A strict-correlation bound on the ground state of two electrons hopping on 8 sites of a triangular lattice

A finite lattice model has two spin-polarized electrons, at most one per site. Along two unit vectors at 60°, the sites are A (3,0), B (4,0), C (2,1), D (3,1), E (1,2), F (2,2), G (3,2), H (0,3):

     A B
    C D
   E F G
  H

The Coulomb pair energy 100/r is rounded to w = 100, 58, 50, 38, 33, 28 at squared distances r² = 1, 3, 4, 7, 9, 13. A trap 5r² around C gives the rounded site energies v = A 5, B 15, C 0, D 5, E 5, F 5, G 15, H 20. With n_i counting the particles on site i, the Hamiltonian is Ĥ = T + Σ v_i n_i + W, where W is the total repulsion and T hops with amplitude −t = −30 along the bonds AB, AC, AD, BD, CD, CE, CF, DF, DG, EF, EH, FG. E₀ is its lowest eigenvalue.

Bounds are rounded outwards (lower ones down, upper ones up). Gaps come from the printed numbers.

The pair energies are
    B   C   D   E   F   G   H
A 100 100 100  50  58  50  33
B      58 100  38  50  58  28
C         100 100 100  58  50
D              58 100 100  38
E                 100  50 100
F                     100  58
G                          38

Upper bounds. Without hopping, a best configuration (list of occupied sites) is AH, with repulsion 33 and site energy 25, so E₀ ≤ 58. A trial vector from diagonalizing 28 states gives E₀ ≤ −71.97, with ⟨n⟩ = A 0.29, B 0.27, C 0.18, D 0.30, E 0.45, F 0.21, G 0.06, H 0.24. Gaps are relative to the 129.97 that hopping gains.

Lower bounds. For any potential u, Ĥ = (T + Σ (v_i + u_i) n_i) + (W − Σ u_i n_i). The first part describes free fermions, and is at least the sum of its lowest filled levels, which are rounded down here. The second is classical, and is at least its minimum over the 28 configurations.
1. Take u = 0. The filled levels sum to −98.75 − 35.42 = −134.17. The classical minimum is 28, at BH. So E₀ ≥ −106.17 (gap 26%).
2. Take u = −v, which leaves bare hopping. The filled levels sum to −103.99 − 44.05 = −148.04. The classical minimum is 33 + 25 = 58, at AH (tied with BE). So E₀ ≥ −90.04 (gap 14%).
3. Take the mean field of the trial occupations, Σ_{j≠i} w_ij ⟨n_j⟩, rounded and shifted: u = (24, 10, 59, 39, 11, 46, 26, 0). The filled levels sum to −62.74 − 19.48 = −82.22. The classical minimum is 58 − 85 = −27, at CG. So E₀ ≥ −109.22 (gap 29%).
4. Maximize over u, which is Kohn–Sham theory with the strictly correlated functional, and round: u = (20, 8, 40, 28, 20, 28, 8, 0). The filled levels sum to −72.89 − 18.88 = −91.77. The classical minimum is 50 − 40 = 10, at AE (tied with AF, BC, BE, CG, CH, DE and DH). So E₀ ≥ −81.77 (gap 7.5%).

Before u is rounded, mixtures of the free ground states and of the classical minima share one density, A 0.28, B 0.27, C 0.19, D 0.31, E 0.40, F 0.26, G 0.09, H 0.20 (uncertified). The determinant of the filled levels is itself a trial state, with energy at most −69.9. The gap of 9.80 has two sources: the trial vector lies 1.67 above step 4's sum of levels and 8.13 above its classical minimum. Eight of the vector's likeliest configurations are
configuration | repulsion W | Σu | W − Σu above its minimum | probability
DE | 58 | 48 | 0 | 0.144
AE | 50 | 40 | 0 | 0.125
BE | 38 | 28 | 0 | 0.102
DH | 38 | 28 | 0 | 0.078
AF | 58 | 48 | 0 | 0.066
BF | 50 | 36 | 4 | 0.062
AH | 33 | 20 | 3 | 0.054
BC | 58 | 48 | 0 | 0.046

Changing the hopping, with u optimized anew and each gap relative to that hopping's gain:
t | E₀ ≥, with u = 0 | E₀ ≥, best u | E₀ ≤ | gap
2 | 27.9 | 52.17 | 53.87 | 41%
5 | 15.0 | 39.44 | 43.12 | 25%
20 | −57.2 | −32.71 | −24.05 | 11%
30 | −106.2 | −81.77 | −71.97 | 7.5%
50 | −204.6 | −180.22 | −169.37 | 4.8%
200 | −944.5 | −920.10 | −907.89 | 1.3%